Exactly solvable pieces for the SU(3) Heisenberg model on the square-kagome lattice with the diagonals of its squares, J = (1/3, 1, 3/4)

SU(3) spins, each with three colours, sit on the infinite square-kagome lattice with the diagonals of its squares. Its 2D cell has six sites (A1 to A4, B1, B2), and B2(−1,0) is B2 shifted by (−1,0) cells. Each cell's 14 bonds form three symmetry classes:
class 1, J₁ = 1/3: A1–B1, A1–B2(−1,0), A2–B1(0,−1), A2–B2, A3–B1(0,−1), A3–B2(−1,0), A4–B1, A4–B2 (making a connected net)
class 2, J₂ = 1: A1–A3, A1–A4, A2–A3, A2–A4 (making squares)
class 3, J₃ = 3/4: A1–A2, A3–A4 (diagonals, making dimers)
H = Σ J Pᵢⱼ counts each bond once, and Pᵢⱼ swaps two sites' colours. Bound the ground-state energy per site, e.

Decimal bounds are rounded outwards (lower ones down, upper ones up). Gaps and percentages come from the printed numbers.

Let pₖ be the mean of ⟨P⟩ over class k. The classes have 4/3, 2/3 and 1/3 bonds per site, so e = (4/9)p₁ + (2/3)p₂ + (1/4)p₃. An operator inequality on a small piece, averaged over its symmetry copies, constrains p₁, p₂ and p₃ in any state. Minimizing e under such constraints gives a lower bound. A piece's sites are numbered as listed. The sum C of all swaps within a set equals Σ (column − row) over the boxes of its Young diagram, which has at most three rows, and subsets' diagrams combine by the Littlewood–Richardson rule. Diagrams are given by row lengths, in the order of the C terms.

Single bonds allow −1 ≤ p₁, p₂, p₃ ≤ 1, so e ≥ −49/36, with the optimum p = (−1, −1, −1).

Stars.
(a) On the four-arm star {A1, A3, A4, B1, B2(−1,0)}, P₁₂+P₁₃+P₁₄+P₁₅ = C(1…5) − C(2…5) has minimum −2, at [2,2,1] [2,2] (C = −2, 0) and [3,1,1] [3,1] (C = 0, 2), and next −1, at [4,1] [4] (C = 5, 6). Its bonds 1–4, 1–5 (class 1) and 1–2, 1–3 (class 2) give 2p₁ + 2p₂ ≥ −2, which the last optimum's −4 violates.
(b) The four-arm star {A1, A2, A3, A4, B1} has the levels of (a). Its bonds 1–5 (class 1), 1–3, 1–4 (class 2) and 1–2 (class 3) give p₁ + 2p₂ + p₃ ≥ −2, which the last optimum's −4 violates.
(c) On the five-arm star {A1, A2, A3, A4, B1, B2(−1,0)}, P₁₂+P₁₃+P₁₄+P₁₅+P₁₆ = C(1…6) − C(2…6) has minimum −2, at [3,2,1] [3,2] (C = 0, 2) and [4,1,1] [4,1] (C = 3, 5), and next −1, for example at [2³] [2,2,1] (C = −3, −2). Its bonds 1–5, 1–6 (class 1), 1–3, 1–4 (class 2) and 1–2 (class 3) give 2p₁ + 2p₂ + p₃ ≥ −2, which the last optimum's −5 violates.
By (a), (b) and (c), e = (1/12)(2p₁ + 2p₂) + (2/9)(p₁ + 2p₂ + p₃) + (1/36)(2p₁ + 2p₂ + p₃) ≥ −1/6 − 4/9 − 1/18 = −2/3, now at p = (0, −1, 0).

Simplices.
(d) On the tetrahedron {A1, A2, A3, A4}, P₁₂+P₁₃+P₁₄+P₂₃+P₂₄+P₃₄ = C(1…4) has minimum −2, at [2,1,1], and next 0, at [2,2]. Its bonds 1–3, 1–4, 2–3, 2–4 (class 2) and 1–2, 3–4 (class 3) give 4p₂ + 2p₃ ≥ −2, which the last optimum's −4 violates.
By (a), (c) and (d), e = (1/12)(2p₁ + 2p₂) + (5/36)(2p₁ + 2p₂ + p₃) + (1/18)(4p₂ + 2p₃) ≥ −1/6 − 5/18 − 1/9 = −5/9, now at p = (−1/2, −1/2, 0).

Complete multipartite pieces.
(e) On the square {A1, A2, A3, A4} (opposite corners first), P₁₃+P₁₄+P₂₃+P₂₄ = C(1…4) − C(3,4) − C(1,2) has minimum −2, at [2,1,1] [2] [1,1] (C = −2, 1, −1) and [2,2] [2] [2] (C = 0, 1, 1), up to swapping like groups of sites, and next 0, for example at [2,1,1] [1,1] [1,1] (C = −2, −1, −1). Its four bonds of class 2 give 4p₂ ≥ −2, which the last optimum's −2 just meets.
They gain nothing, as p = (−1/2, −1/2, 0) still satisfies all 4 inequalities kept for these pieces. The others aren't listed here.

Pieces with weighted inner bonds gain nothing, as p = (−1/2, −1/2, 0) still satisfies all 49 inequalities kept for these pieces, which aren't listed here.

Trial states give upper bounds.
A group of n sites, antisymmetrized in n colours, has P = −1 inside. Between groups of n and m sites with s colours in common, ⟨P⟩ = s/(nm).
Colour {A1, A2, A3} with 1,2,3 and {A4, B1, B2} with 1,2,3, and repeat in every cell. Then p₁ = (2 × (−1) + 6 × 1/3)/8 = 0, p₂ = (2 × (−1) + 2 × 1/3)/4 = −1/3 and p₃ = (−1 + 1/3)/2 = −1/3, so e ≤ −11/36 < −0.3055.
Random colours have e = 49/108, and the trial state gains 41/54 on that.

Each row keeps the pieces above it, except in the last column. Gaps run from the exact fractions above to the −11/36 of the trial state, relative to that gain.
pieces added | inequalities kept for these pieces (the strongest for each left side) | e ≥ | gap | e ≥ from these and single bonds
single bonds | 6 | −1.3612 | 139% | −1.3612
stars | 13 | −0.6667 | 48% | −0.6667
simplices | 2 | −0.5556 | 33% | −0.8612
complete multipartite pieces | 4 | −0.5556 | 33% | −0.6806
pieces with weighted inner bonds | 49 | −0.5556 | 33% | −0.5778
The last column also rests on:
  2p₂ + 2p₃ ≥ −2, from equal weights on the square {A1, A3, A2, A4} (opposite corners first)
  2p₁ + p₂ + p₃ ≥ −2, from equal weights on the square {A1, A3, A2, B2(−1,0)} (opposite corners first)
  2p₁ + 4p₂ + 2p₃ ≥ −3, from weights 1 (1–2, 1–3, 1–4, 1–5, 2–3, 2–4, 2–5, 4–5) on the 5-site piece {A1, A4, B1, A2, A3}
  4p₁ + 3p₂ + p₃ ≥ −4, from weights 2 (3–4, 3–5) and 1 (1–2, 1–3, 1–4, 1–5) on the 5-site piece {A1, B1, A3, A2, B2(−1,0)}
  2p₁ + 4p₂ + p₃ ≥ −3, from weights 1 (1–2, 1–3, 1–4, 1–5, 1–6, 4–5, 4–6) on the 6-site piece {A1, B1, B2(−1,0), A2, A3, A4}
  for simplices, e = (4/9)p₁ + (1/6)p₂ + (1/8)(4p₂ + 2p₃) ≥ −4/9 − 1/6 − 1/4 = −31/36
  for complete multipartite pieces, e = (5/48)(4p₂) + (1/72)(2p₂ + 2p₃) + (2/9)(2p₁ + p₂ + p₃) ≥ −5/24 − 1/36 − 4/9 = −49/72
  for pieces with weighted inner bonds, e = (13/180)(2p₁ + 4p₂ + 2p₃) + (2/45)(4p₁ + 3p₂ + p₃) + (11/180)(2p₁ + 4p₂ + p₃) ≥ −13/60 − 8/45 − 11/60 = −26/45
Of the inequalities kept in all rows together, 58 aren't printed above, as no bound in the table needs them.

So −0.5556 ≤ e ≤ −0.3055. The trial state leaves slack 4/3 in (a), 1 in (c) and 0 in (d). Multiplied by 1/12, 5/36 and 1/18, that is 44%, 56% and 0% of the gap of 1/4. With e ≤ −11/36, single bonds and the lettered inequalities force p₁ ≤ 0.063; −0.500 ≤ p₂ ≤ 0.584.

Varying J₃ alone also uses:
  4p₁ + 5p₂ + 4p₃ ≥ −5, from weights 2 (1–3, 1–4, 1–5, 2–3, 2–4, 2–5) and 1 (1–2) on the 5-site piece {A1, A3, A2, A4, B2(−1,0)}
The bound is then a broken line:
J₃ | optimal p | e ≥
0 to 1 | (−1/2, −1/2, 0) | −5/9
1 to 3/2 | (−1/2, −1/3, −1/3) | −4/9 − (1/9)J₃
3/2 to 2 | (−1/4, 0, −1) | −1/9 − (1/3)J₃